Weighted clusters for a compass-type model on a bond-depleted triangular lattice, K = (0.5, 1)

Spins 1/2 with Pauli matrices σ = (X, Y, Z) sit on an infinite triangular lattice with 1/6 of its bonds removed. Its 2D cell has two sites (A, B), and A(1,0) is A shifted by (1,0) cells. Each cell's five bonds form two symmetry classes:
class 1, K₁ = 0.5: x-bond A–A(1,0) (making chains)
class 2, K₂ = 1: y-bonds A–B(0,1), A–B(1,1); z-bonds A–B, A–B(1,0) (making a connected net)
H = Σ K σᵞᵢσᵞⱼ counts each bond once. Here γ is the bond's own axis. Bound the ground-state energy per site, e.

Bounds are rounded outwards (lower ones down, upper ones up). Gaps and percentages come from the printed numbers.

Let k₁, k₂ be the means of ⟨σᵞσᵞ⟩ over each class. Then e = 0.25 k₁ + 2k₂. A symmetry that permutes the bonds' axes permutes X, Y and Z with them, by a rotation that includes time reversal if the permutation is odd. A site's half of its bonds splits by axis into anticommuting sums, with norms (0.5, 1, 1) at A and (1, 1) at B. Their squares add, so e ≥ −(1/2)√(0.5² + 1² + 1²) − (1/2)√(1² + 1²) ≥ −1.4572.

Any state bounds e from above. These repeat a unit along the given cell vectors, perhaps with commuting or disjoint gates on top, so that interval arithmetic can evaluate them on the infinite lattice.
optimized unit | repeated by | e ≤
two unentangled spins | (1,0) (0,1) | −1 + 10⁻⁶
two spins with 5 commuting gates exp(−iθSᶻSᶻ), one a bond, in local axes | (1,0) (0,1) | −1.1458
one 14-site cluster | (3,2) (2,−1) | −1.1158
one 16-site cluster joined by three 4-site gates | (3,1) (2,−2) | −1.1555

For Anderson's cluster bound, spread one cell's total couplings, 0.5 for k₁ and 4 for k₂, over the matching terms in a cluster, to make an operator W. Averaged over its symmetry copies, ⟨W⟩ = 2e in the ground state, so e ≥ λ/2 for its lowest eigenvalue λ. The weights can be tuned, and other terms added with weights that cancel over equivalent places, since neither changes that average. These are six of 50 clusters tried with tuned weights, each the best trade-off of bound and simplicity in its size range, except V, picked as a weaker contrast:
I, a class-2 bond with three of its seven neighbours: A, B(0,1), A(−1,0), B, A(0,1)
II, a class-2 bond with five of its seven neighbours: A, B(0,1), A(−1,0), B, B(1,1), A(0,1), A(1,0)
III, A with its six neighbours and two further sites: A, A(1,0), A(−1,0), B, B(1,0), B(0,1), B(1,1), A(0,1), A(0,−1)
IV, a class-2 bond with its seven neighbours and two further sites: A, B(0,1), A(−1,0), B, B(1,1), A(0,1), A(1,0), A(−1,1), B(1,0), A(0,−1), B(0,2)
V, B with its four neighbours and six further sites: B, A, A(−1,0), A(0,−1), A(−1,−1), B(1,0), B(−1,0), A(1,0), A(−2,0), A(1,−1), A(−2,−1)
VI, a class-2 bond with its seven neighbours and four further sites: A, B(0,1), A(−1,0), B, B(1,1), A(0,1), A(1,0), A(−1,1), B(1,0), B(−1,1), A(1,1), B(2,1), A(0,−1)

The table has certified lower bounds on e, with the number of free weights in brackets. The gap is from a row's best bound to the best trial state's energy, relative to that energy's magnitude, 1.1555.
cluster | sites | bonds by class | equal weights | tuned weights | added pair terms | added four-site terms | gap | seconds
I | 5 | 1+5 | −1.4481 | −1.4167 (4) | −1.4167 (16) | −1.4167 (28) | 23% | 0.1
II | 7 | 2+8 | −1.3757 | −1.3223 (8) | −1.2757 (40) | not run | 10% | 0.5
III | 9 | 2+12 | −1.3108 | −1.2734 (2) | −1.2387 (9) | not run | 7.2% | 0.3
IV | 11 | 3+15 | −1.3057 | −1.2605 (16) | −1.2248 (126) | not run | 6.0% | 44
V | 11 | 6+12 | −1.4545 | −1.4447 (3) | −1.2336 (21) | not run | 6.8% | 2
VI | 13 | 4+18 | −1.3402 | −1.2681 (9) | not run | not run | 9.7% | 12
On IV, tuned weights close 30% of the gap from −1.3057 and added pair terms 24%. The 11 sites of IV beat the 13 of VI by 0.0433.

Number the sites of IV from 1 to 11. Each row's terms share its weight evenly.
for | terms | equal weight | mean in a ground state of that W | tuned weight
k₁ | 1–3 | 1/6 | −0.265 | 0.256
k₁ | 1–7 | 1/6 | −0.255 | 0.272
k₁ | 6–8 | 1/6 | −0.286 | −0.028
k₂ | 1–2 | 4/15 | −0.647 | 0.676
k₂ | 1–4 | 4/15 | −0.457 | 0.552
k₂ | 1–5 | 4/15 | −0.689 | 0.556
k₂ | 1–9 | 4/15 | −0.453 | 0.551
k₂ | 2–3 | 4/15 | −0.664 | 0.183
k₂ | 2–6 | 4/15 | −0.524 | 0.214
k₂ | 2–8 | 4/15 | −0.469 | 0.212
k₂ | 3–4 | 4/15 | −0.562 | 0.123
k₂ | 4–10 | 4/15 | −0.770 | 0.178
k₂ | 5–6 | 4/15 | −0.470 | 0.221
k₂ | 5–7 | 4/15 | −0.728 | 0.121
k₂ | 6–11 | 4/15 | −0.718 | 0.101
k₂ | 7–9 | 4/15 | −0.541 | 0.109
k₂ | 8–11 | 4/15 | −0.818 | 0.023
k₂ | 9–10 | 4/15 | −0.779 | 0.18
Equal weights let k₂ be −0.818 on 8–11 but −0.453 on the equivalent 1–9. Tuning gives these two terms the weights 0.023 and 0.55, and both means become −0.601 in a mixture of the tuned W's lowest states. With these rounded weights, interval Cholesky factorization proves W ≥ −2.5210, so e ≥ −1.2605.

The best lower bound is the table's entry for IV with added pair terms, whose certificate isn't printed. So −1.2248 ≤ e ≤ −1.1555, which is 0.1555 to 0.2248 below the unentangled state's −1. Diagonalizing 16 sites with periods (4,0) (0,2) gives an uncertified −1.1858.
uncertified mean | optimum of cluster IV | best trial state | difference × coefficient in e
k₁ | −0.2030 | −0.1464 | 0.0142
k₂ | −0.5870 | −0.5595 | 0.0550
The last column adds up to 0.0692, which differs from cluster IV's gap of 0.0693 owing to rounding.

Retuning cluster IV, without added terms, at other values of K₁ gives these bounds, beside its uncertified means:
K₁ | e ≥ | k₁ | k₂
−0.1 | −1.2159 | −0.07 | −0.61
0.1 | −1.2252 | −0.12 | −0.61
0.3 | −1.2400 | −0.18 | −0.61
0.7 | −1.2869 | −0.29 | −0.59
0.9 | −1.3190 | −0.35 | −0.58
1.3 | −1.3994 | −0.45 | −0.55
Used as a trial state at another K₁, the original ground state has energy e + (0.5 k₁)(K₁ − 0.5), which can't be below that row's bound. Since e ≤ −1.1555, K₁ = 1.3 gives k₁ ≥ (−1.3994 + 1.1555)/0.4 ≥ −0.610 and K₁ = −0.1 gives k₁ ≤ (−1.2159 + 1.1555)/(−0.3) ≤ 0.202.